Order of two Bloch levels at Γ in an oblique lattice with plane group p2

A particle in the infinite continuum has H = −∇² + V, with

V = 0.2 C₁ − 0.2 C₂
C₁ = cos x
C₂ = cos y

The coordinates are the phases bᵢ·r of the cell's reciprocal basis, so ∇² = ∂x² + 0.5∂x∂y + 1.5∂y², with energies in units of ħ²b₁²/2m. Reciprocal vectors G = (h, j) have integer entries, and |G|² = h² + 0.5hj + 1.5j².

At Bloch vector k = (0, 0), sector A is even under (x, y) → (−x, −y). Sector B is odd under (−x, −y). Bound their lowest levels, E_A and E_B, and Δ = E_B − E_A.

Bounds and percentage ranges are rounded outwards (lower limits down, upper ones up). Percentages, and bounds on Δ for this V, come from the printed numbers.

Term by term, V ≥ v = −(0.2×1 + 0.2×1) = −0.4.

Sector A has symmetrized waves of kinetic energy 0, 1, 1.5, …, of which six are needed.

function | kinetic energy t | mean square
f₁ = 1 | 0 | 1
f₂ = cos x | 1 | 1/2
f₃ = cos y | 1.5 | 1/2
f₄ = cos(x − y) | 2 | 1/2
f₅ = cos(x + y) | 3 | 1/2
f₆ = cos 2x | 4 | 1/2

C₁f₁ = f₂
C₂f₁ = f₃
Vf₁ = 0.2 f₂ − 0.2 f₃
C₁f₂ = (1/2) f₁ + (1/2) f₆
C₂f₂ = (1/2) f₄ + (1/2) f₅
Vf₂ = 0.1 f₁ − 0.1 f₄ − 0.1 f₅ + 0.1 f₆

So f₁ has energy θ = 0, and squared couplings (after normalization) w₂ = 0.2²/2 = 0.02 and w₃ = 0.2²/2 = 0.02. Orthogonal to f₁ and f₂, H ≥ t + v ≥ 1.5 − 0.4 = 1.1. So E = −0.0372 is a lower bound if the Schur complement of H − E on f₁ and f₂ is nonnegative. Each other function lowers that by at most the product of its couplings over t + v − E, which leaves [[a, b], [b, c]], with
a = 0.0372 − 0.02/1.1372 ≥ 0.01961
c = 0.5186 − 0.005/1.6372 − 0.005/2.6372 − 0.005/3.6372 ≥ 0.51227
b = 0.1
As a > 0 and ac ≥ b², E_A ≥ −0.0372. From above, f₁ + u f₂ has energy (0.2 u + 0.5 u²)/(1 + 0.5 u²), and u = −0.2 gives E_A ≤ −0.0196.

Sector B starts at t = 1, 1.5, 2, …, of which seven are needed.

function | t | mean square
g₁ = sin x | 1 | 1/2
g₂ = sin y | 1.5 | 1/2
g₃ = sin(x − y) | 2 | 1/2
g₄ = sin(x + y) | 3 | 1/2
g₅ = sin 2x | 4 | 1/2
g₆ = sin(2x − y) | 4.5 | 1/2
g₇ = sin(x − 2y) | 6 | 1/2

C₁g₁ = (1/2) g₅
C₂g₁ = (1/2) g₃ + (1/2) g₄
Vg₁ = −0.1 g₃ − 0.1 g₄ + 0.1 g₅
C₁g₃ = −(1/2) g₂ + (1/2) g₆
C₂g₃ = (1/2) g₁ + (1/2) g₇
Vg₃ = −0.1 g₁ − 0.1 g₂ + 0.1 g₆ − 0.1 g₇

Here θ = 1, and w₃ = 0.1² = 0.01, w₄ = 0.1² = 0.01 and w₅ = 0.1² = 0.01. Keeping g₁ and g₃, with E = 0.9792 below 1.5 − 0.4:
a = 0.0208 − 0.01/1.6208 − 0.01/2.6208 ≥ 0.01081
c = 1.0208 − 0.01/0.1208 − 0.01/3.1208 − 0.01/4.6208 ≥ 0.93265
b = −0.1
As a > 0 and ac ≥ b², E_B ≥ 0.9792. From above, g₁ + u g₃ has energy (1 − 0.2 u + 2 u²)/(1 + u²), and u = 0.099 gives E_B ≤ 0.9901.

So far 0.9988 ≤ Δ ≤ 1.0273, which already puts A lower. Now let P project on a sector's n functions of least kinetic energy, listed above or not. Ritz's upper bound ignores the rest. Schur's lower bound keeps the couplings to them, but lowers V to −0.4 among them. Aronszajn's lowers W = V + 0.4 ≥ 0 to WP(PWP)⁻¹PW, and also bounds the second level, which Temple's inequality needs.

sector | n | Ritz (upper) | Schur | Aronszajn | Temple | (upper − best lower)/splitting | time
A | 1 | 0.000 | −0.049 | −0.044 | −0.060 | 4.3% | 3 ms
A | 3 | −0.03242 | −0.03301 | −0.03297 | −0.03368 | 0.054% | 3 ms
A | 7 | −0.032895 | −0.032912 | −0.032912 | −0.032982 | 0.0017% | 3 ms
B | 1 | 1.000 | 0.974 | 0.975 | 0.699 | 2.5% | 3 ms
B | 3 | 0.9900 | 0.9801 | 0.9804 | 0.9490 | 0.95% | 3 ms
B | 8 | 0.981794 | 0.981775 | 0.981775 | 0.981586 | 0.0019% | 3 ms

Hence 1.014670 ≤ Δ ≤ 1.014706, and A is lower. Among all the levels at this k (uncertified), E_A is band 1 and E_B is band 2.

First-order perturbation theory gives Δ = 1. Second order gives 0 − 0.02/1 − 0.02/1.5 ≈ −0.033333 for A, which is provably too low, by 0.041% to 0.044% of |Δ|. For B it gives 1 − 0.01/1 − 0.01/2 − 0.01/3 ≈ 0.981667, which is provably too low, by 0.010% to 0.013% of |Δ|.

By Hellmann–Feynman, ⟨C⟩ is a level's slope in that term's amplitude. Every term has mean 0 in f₁ and g₁. The means in the converged states are uncertified, and the last column is proved.

term | mean in state A | in state B | Δ without the term
C₁ | −0.19 | −0.03 | [0.998, 0.999]
C₂ | 0.13 | 0.15 | [1.01, 1.02]